Intermediate Hamiltonians for a flat-bottomed well in two dimensions

In the continuum in two dimensions, H = −∇² + V(r) (ħ = 1, mass ½), with V(r) = −60e^(−r⁴). Bound the lowest level E with m = 0 and with |m| = 1, by splitting off a solvable Coulomb Hamiltonian H₀ and projecting the rest on N functions. Errors, in brackets, are relative to the binding energy.

Bounds are rounded outwards (lower ones down, upper ones up), and the Sturmians' κ and Z in the safe direction. Errors come from the printed numbers.

Write H = H₀ + W with W > 0. By Cauchy–Schwarz, W ≥ Σ|i⟩(B⁻¹)ᵢⱼ⟨j| for any N functions, where Bᵢⱼ = ⟨i|1/W|j⟩. Bazley takes H₀'s lowest eigenstates, so the levels are bounded below by those of an N×N matrix, but capped at the first level of H₀ that is left out. Ritz's upper bound uses ⟨i|W|j⟩ in place of B⁻¹. Integrals and eigenvalues are enclosed in interval arithmetic, and errors are measured from the middle of a validated node count's interval. The tables give that matrix's lowest eigenvalue, the cap, and the resulting bounds.

For m = 0, −51.191981 < E < −51.191980, and the next level is between −26.33 and −26.32. The base potential −34/r leaves W = 34/r − 60e^(−r⁴). H₀'s levels begin −1156, −1156/9 and −46.24, and its first two reduced radial functions are √r e^(−34r) and (1 − 68r/3)√r e^(−34r/3). In the first, ⟨1/W⟩ ≈ 0.000940468, whose inverse 1063.30 replaces ⟨W⟩ ≈ 2252.0003. For N = 2, with normalized functions, B ≈ [[0.0009404682, −0.0003675263], [−0.0003675263, 0.01243984]] and B⁻¹ ≈ [[1075.72, 31.7814], [31.7814, 81.3258]].
N | matrix's lowest | cap | lower | Ritz | lower, next level
1 | −92.70 | −1156/9 | −128.5 (151%) | 1097 (2240%) | −129 (390%)
2 | −99.55 | −46.24 | −99.6 (95%) | −30.1 (41%) | −46.3 (76%)
3 | −99.47 | −1156/49 | −99.5 (94%) | −49.3 (3.7%) | −43.6 (66%)
4 | −99.47 | −1156/81 | −99.5 (94%) | −49.5 (3.3%) | −43.6 (66%)
6 | −99.46 | −1156/169 | −99.5 (94%) | −49.5 (3.3%) | −43.4 (65%)
The cap sets the lower bound on E at N = 1.

Bound Coulomb states are not complete, but the Sturmians Sₙ, which are √r e^(−κr) times Laguerre polynomials orthonormal in the weight 1/r, are. With a base −Z/r, they make H₀ + κ² diagonal, with entries 2κ(n + 0.5) − Z for n = 0, 1, …. Projecting W on Sₙ/r then proves E ≥ −κ² if that diagonal plus B⁻¹ is positive, and no omitted entry is negative. Any Z ≥ 34 keeps W positive, and Z is taken about as large as the omitted entries allow. The Ritz column uses its own κ, at which −κ² is its result. For N = 1, κ = 11.34 and Z = 34 give the entries −22.66 and 0.02, and B⁻¹ ≈ 31.0729 lifts the first to 8.4. For N = 2, κ = 7.217 and Z = 36 give the entries −28.783, −14.349 and 0.085. Then B ≈ [[0.03222836, −0.006599787], [−0.006599787, 0.05235498]], and the sum [[3.06778, 4.01506], [4.01506, 5.25751]] has determinant 0.0082.
N | κ | Z | lower | Sturmian Ritz | time
1 | 11.34 | 34 | −128.6 (151%) | −29.7 (42%) | 0.1 s
2 | 7.217 | 36 | −52.09 (1.8%) | −46.3 (9.6%) | 0.3 s
3 | 7.1613 | 50 | −51.285 (0.18%) | −50.76 (0.84%) | 0.4 s
4 | 7.1561 | 64 | −51.210 (0.035%) | −51.06 (0.26%) | 0.6 s
6 | 7.154919 | 93 | −51.19287 (0.0017%) | −51.180 (0.023%) | 1.1 s
From below, two Sturmians beat the best result with six bound states.

For |m| = 1, −40.09798 < E < −40.09797, and the next level is between −13.58 and −13.57. With the base −34/r, H₀'s levels begin −1156/9, −46.24 and −1156/49, and its first two reduced radial functions are r^(3/2) e^(−34r/3) and (1 − 68r/15)r^(3/2) e^(−34r/5). In the first, ⟨1/W⟩ ≈ 0.00971211, whose inverse 102.964 replaces ⟨W⟩ ≈ 197.077. For N = 2, with normalized functions, B ≈ [[0.009712110, −0.01472995], [−0.01472995, 0.1945044]] and B⁻¹ ≈ [[116.325, 8.80937], [8.80937, 5.80841]].
N | matrix's lowest | cap | lower | Ritz | lower, next level
1 | −25.48 | −46.24 | −46.3 (15%) | 69 (272%) | −46.3 (241%)
2 | −42.95 | −1156/49 | −43.0 (7.2%) | −39.50 (1.5%) | −23.6 (74%)
3 | −42.82 | −1156/81 | −42.9 (7.0%) | −39.52 (1.4%) | −17.1 (26%)
4 | −42.61 | −1156/121 | −42.7 (6.5%) | −39.59 (1.3%) | −16.8 (24%)
6 | −42.37 | −1156/225 | −42.4 (5.7%) | −39.66 (1.1%) | −16.3 (20%)
The cap sets the lower bound on E at N = 1.

The deeper base −84/r, tuned for N = 6, has the levels −784, −282.24 and −144. In its lowest state, ⟨1/W⟩ ≈ 0.000909113, whose inverse 1099.97 replaces ⟨W⟩ ≈ 1508.01. For N = 2, with normalized functions, B ≈ [[0.0009091127, −0.0003715743], [−0.0003715743, 0.003108228]] and B⁻¹ ≈ [[1156.480, 138.2519], [138.2519, 338.2541]].
N | matrix's lowest | cap | lower | Ritz | lower, next level
1 | 316.0 | −282.24 | −283 (606%) | 725 (1910%) | −283 (1980%)
2 | 4.13 | −144 | −144 (259%) | 26.5 (166%) | −144 (961%)
3 | −36.59 | −784/9 | −87.2 (117%) | −32.7 (18%) | −87.2 (542%)
4 | −40.0870 | −7056/121 | −58.4 (46%) | −40.002 (0.24%) | −58.4 (330%)
6 | −40.10729 | −31.36 | −40.1073 (0.023%) | −40.0883 (0.024%) | −31.4 (131%)
The cap sets the lower bound on E at N = 1, 2, 3 and 4.

With Sturmians, the entries are 2κ(n + 1.5) − Z. For N = 1, κ = 6.8 and Z = 34 give the entries −13.6 and 0, and B⁻¹ ≈ 15.6614 lifts the first to 2.1. For N = 2, κ = 6.37 and Z = 44 give the entries −24.89, −12.15 and 0.59. Then B ≈ [[0.03575359, −0.01161842], [−0.01161842, 0.05177685]], and the sum [[5.27911, 6.76977], [6.76977, 8.68275]] has determinant 0.0074.
N | κ | Z | lower | Sturmian Ritz | time
1 | 6.8 | 34 | −46.3 (15%) | −28.4 (29%) | 0.1 s
2 | 6.37 | 44 | −40.58 (1.2%) | −38.6 (3.7%) | 0.3 s
3 | 6.3386 | 57 | −40.178 (0.20%) | −39.51 (1.5%) | 0.5 s
4 | 6.3344 | 69 | −40.125 (0.067%) | −39.96 (0.34%) | 0.6 s
6 | 6.33252 | 94 | −40.1009 (0.0073%) | −40.087 (0.027%) | 1.1 s
From below, six Sturmians beat the best result with six bound states.